Hydrogen in a lens-shaped cavity and an electric field

Hard paraboloids keep an electron to r + z < 4 and r − z < 8, with H = −½∇² − 1/r − 0.05z, in atomic units. Enclose E, the lowest level with L_z = 2, in the 3D continuum.

Bounds are rounded outwards (lower ones down, upper ones up), as are the least and greatest ratios before they are added. Gaps come from the printed numbers.

The cavity runs from z = −4 to 2, so the free atom gives E ≥ −1/18 − 0.1.

With ξ = r + z, η = r − z and ψ = (x + iy)² f(ξ)g(η), r(H − ε)ψ/ψ = α(ξ) + β(η) − 1, where
  αf = −ξf″ − 3f′ + (−0.0125ξ² − ½εξ)f,
  βg = −ηg″ − 3g′ + (0.0125η² − ½εη)g.
For positive f and g that vanish at the wall, min α + min β ≥ 1 proves E ≥ ε, and max α + max β ≤ 1 proves E ≤ ε, since (H − ε)ψ/ψ then has one sign (Barta). Put ξ = 4t in f and η = 8t in g, with derivatives in t from now on. When a quotient's numerator and denominator are expanded in t^j(1 − t)^(n − j), it is a weighted mean of the ratios of their coefficients.

At ε = 0.59:
  αf = −0.25t f″ − 0.75f′ − (1.18t + 0.2t²)f, and a finite α needs f″(1) = −3f′(1),
  f = (1 − t)(15 − 7t − 4t² + 2t³) = 15 − 22t + 3t² + 6t³ − 2t⁴,
  α = (16.5 − 7.2t − 6.74t² + 6.12t³ − 1.56t⁴ − 0.4t⁵)/(15 − 7t − 4t² + 2t³),
  with ratios 16.5/15 ≈ 1.1000, 75.3/68 ≈ 1.1074, 129.46/118 ≈ 1.0971, 107.7/98 ≈ 1.0990, 44.16/39 ≈ 1.1323, 6.72/6 ≈ 1.1200.
  βg = −0.125t g″ − 0.375g′ − (2.36t − 0.8t²)g, and a finite β needs g″(1) = −3g′(1),
  g = (1 − t)(8 + 10t − 15t² + t³ + 2t⁴) = 8 + 2t − 25t² + 16t³ + t⁴ − 2t⁵,
  β = (−0.75 + 5.37t − 22.95t² + 34.65t³ − 14.36t⁴ − 3.92t⁵ + 1.6t⁶)/(8 + 10t − 15t² + t³ + 2t⁴),
  with ratios −0.75/8 ≈ −0.0938, 0.87/58 ≈ 0.0150, −7.35/155 ≈ −0.0474, −18.45/201 ≈ −0.0918, −5.66/135 ≈ −0.0419, 1.86/45 ≈ 0.0413, −0.36/6 ≈ −0.0600.
Since 1.097 − 0.094 > 1, E ≥ 0.59.

At ε = 0.63:
  αf = −0.25t f″ − 0.75f′ − (1.26t + 0.2t²)f,
  f = (1 − t)(5 − 2t − 2t² + t³) = 5 − 7t + 3t³ − t⁴,
  α = (5.25 − 1.05t − 4.48t² + 2.92t³ − 0.86t⁴ − 0.2t⁵)/(5 − 2t − 2t² + t³),
  with ratios 5.25/5 ≈ 1.0500, 25.2/23 ≈ 1.0957, 43.82/40 ≈ 1.0955, 35.68/33 ≈ 1.0812, 13.59/13 ≈ 1.0454, 1.58/2 ≈ 0.7900.
  βg = −0.125t g″ − 0.375g′ − (2.52t − 0.8t²)g,
  g = (1 − t)(10 + 13t − 13t² − 12t³ + 13t⁴ − 3t⁵) = 10 + 3t − 26t² + t³ + 25t⁴ − 16t⁵ + 3t⁶,
  β = (−1.125 − 0.325t − 1.76t² − 8.84t³ + 37.84t⁴ − 42.36t⁵ + 17.96t⁶ − 2.4t⁷)/(10 + 13t − 13t² − 12t³ + 13t⁴ − 3t⁵),
  with ratios −1.125/10 ≈ −0.1125, −8.2/83 ≈ −0.0988, −27.335/275 ≈ −0.0994, −61.89/468 ≈ −0.1322, −60.995/445 ≈ −0.1371, −27.98/239 ≈ −0.1171, −7.225/68 ≈ −0.1063, −1.01/8 ≈ −0.1263.
Since 1.096 − 0.098 < 1, E ≤ 0.63.

Polynomials fitted to flatten α and β do better, and are checked exactly. Numerical solutions guide the fits and each ε. The ranges are taken at ε ≈ E, and gaps are relative to the rise 0.668 above the free level. Degree 2 gave no enclosure.
degree | range of α | range of β | lower | upper | relative gap | seconds
3 | 0.27 | 0.64 | 0.56 | 1.05 | 0.73 | 0.2
4 | 0.0087 | 0.093 | 0.594 | 0.635 | 0.061 | 0.1
6 | 7.8e-5 | 0.0016 | 0.61245 | 0.61306 | 9.1e-4 | 0.1
8 | 1.2e-6 | 7.8e-5 | 0.612735 | 0.612764 | 4.3e-5 | 0.2
11 | 3.5e-10 | 1.1e-7 | 0.612749363 | 0.612749403 | 6.0e-8 | 0.2
α and β approach the separation constants 1.085 and −0.085 (uncertified).

Varying the coefficient of z:
coefficient of z | lower | upper
0.05 | 0.486420 | 0.486421
0 | 0.551641 | 0.551642
−0.05 | 0.612749 | 0.612750
−0.1 | 0.669581 | 0.669582
E is concave in that coefficient, so at −0.05 the chords give −1.223 ≤ ⟨z⟩ ≤ −1.136.